Glauber dynamics of a soft Widom–Rowlinson mixture on the two-leg ladder

Every site of the two-leg ladder (each site has 2 leg bonds and 1 rung bond) has a particle A or B, or none (0). A configuration's weight has a factor 1/4 per leg bond that joins A to B and 1/2 per rung bond that joins A to B. At rate 1 each site is redrawn given the rest. Bound the generator's least nonzero decay rate Δ, for all large periodic systems whose length is a multiple of 6 cells.

All bounds and ranges are rounded outwards (lower limits down, upper ones up). The percentage width comes from the printed bounds.

Dobrushin's bound. A one-site difference between two coupled copies heals at rate 1. It spreads to a neighbour no faster than its influence, the total variation by which it changes that neighbour's law. So Δ ≥ 1 − Σ influence. Throughout, outside neighbours are treated as independent, even if shared or adjacent, which only adds cases. A site's law, as one neighbour (the partner) changes, with one row for each value of its odds, up to symmetry:
other neighbours | odds A:0:B without the partner | odds if the partner is A, 0, B | influence
leg bond:
leg 0, rung 0 | 1:1:1 | 4:4:1, 1:1:1, 1:4:4 | 1/3
leg 0, rung A | 2:2:1 | 8:8:1, 2:2:1, 1:4:2 | 39/119
leg A, rung B | 2:4:1 | 8:16:1, 2:4:1, 1:8:2 | 63/275
leg A, rung 0 | 4:4:1 | 16:16:1, 4:4:1, 1:4:1 | 7/22
leg A, rung A | 8:8:1 | 32:32:1, 8:8:1, 2:8:1 | 222/715
rung bond:
leg AB | 1:4:1 | 2:8:1, 1:4:1, 1:8:2 | 1/11
leg 00 | 1:1:1 | 2:2:1, 1:1:1, 1:2:2 | 1/5
leg A0 | 4:4:1 | 8:8:1, 4:4:1, 2:4:1 | 22/119
leg AA | 16:16:1 | 32:32:1, 16:16:1, 8:16:1 | 56/325
Here 1 − (2·1/3 + 1·1/5) gives Δ ≥ 2/15.

Pairs. Minus the generator is a sum H of projectors hₓ = 1 − (conditional average over site x), which commute unless adjacent, so H² ≥ H + Σ{h,h′} over bonds. Also {h,h′} ≥ −c(h + h′), with c the two sites' maximal correlation given the rest. The largest distinct values:
bond | their odds without each other | joint weights | c²
leg | 1:1:1, 1:1:1 | [[4,4,1], [4,4,4], [1,4,4]] | 1/9
rung | 1:1:1, 1:1:1 | [[2,2,1], [2,2,2], [1,2,2]] | 1/25
So the largest c on each bond equals the largest influence, and this gains nothing on Dobrushin.

The coefficient of h may depend on the other sites, which h leaves alone. An exact check shows {h,h′} + ah + a′h′ ≥ 0 with these a, listed by the site's odds without its partner, for partner A, 0, B:
leg bond: 8:8:1 → 0.35, 0.26, 0.39; 4:4:1 → 0.32, 0.27, 0.34; 2:4:1 → 0.26, 0.2, 0.24; 2:2:1 → 0.41, 0.27, 0.29; 1:1:1 → 0.38, 0.3, 0.38; 1:2:2 → 0.29, 0.27, 0.41; 1:4:2 → 0.24, 0.2, 0.26; 1:4:4 → 0.34, 0.27, 0.32; 1:8:8 → 0.39, 0.26, 0.35
rung bond: 16:16:1 → 0.06, 0.12, 0.25; 4:4:1 → 0.1, 0.12, 0.28; 1:4:1 → 0.14, 0.09, 0.14; 1:4:4 → 0.28, 0.12, 0.1; 1:16:16 → 0.25, 0.12, 0.06; 1:1:1 → 0.23, 0.17, 0.23
Over its bonds, a site's a add up, for example, to 0.27 + 0.38 + 0.12 = 0.77 amid leg A0, rung 0; 0.2 + 0.29 + 0.28 = 0.77 amid leg A0, rung B; 2·0.27 + 0.23 = 0.77 amid leg 00, rung A; 0.29 + 0.2 + 0.28 = 0.77 amid leg 0B, rung A; 2·0.3 + 0.17 = 0.77 amid leg 00, rung 0; 0.38 + 0.27 + 0.12 = 0.77 amid leg 0B, rung 0; 2·0.27 + 0.23 = 0.77 amid leg 00, rung B. The largest possible sum is 0.77, so Δ ≥ 0.23.

Clusters. A semidefinite program shares the products in H² among the bonds and the connected sets of k sites, so that each set's Σb{h,h′} + Σah is ≥ 0 for every boundary. Then Δ ≥ 1 − Σa, summed over the sets that contain a site.
k | shapes | boundary cases | Δ ≥ (each a constant) | Δ ≥ (each a depends on the neighbours) | unknowns in the latter | seconds
2 | 2 | 66 | 0.133 | 0.247 | 45 | 0.08
3 | 2 | 363 | 0.224 | 0.307 | 167 | 4
Without the positive products of non-neighbours, k = 3 gives 0.279.

Upper bound. Δ ≤ ⟨H²⟩/⟨H⟩ for any test function. Take Σεₓuₓ, with u = 1, 0, −1 on A, 0, B and ε of one sign. With dₓ = hₓuₓ, the ratio is 1 + 2Σ_bonds Re(ε*ε′)⟨dd′⟩/Σ_sites |ε|²⟨d²⟩. Each average lies between its extremes over all boundary conditions of a surrounding patch:
patch | ⟨d²⟩ | ⟨dd′⟩ leg | ⟨dd′⟩ rung | Δ ≤
6 sites (0.01 s) | 0.406 to 0.451 | −0.121 to −0.096 | −0.065 to −0.0522 | 0.459
10 sites (0.04 s) | 0.424 to 0.431 | −0.107 to −0.102 | −0.0576 to −0.0563 | 0.397
12 sites (0.2 s) | 0.426 to 0.429 | −0.106 to −0.104 | −0.0574 to −0.0567 | 0.383
Per cell, the last is 1 + (−4·0.104 − 2·0.0567)/(2·0.429). So 0.307 ≤ Δ ≤ 0.383, a width of 20% of the upper bound.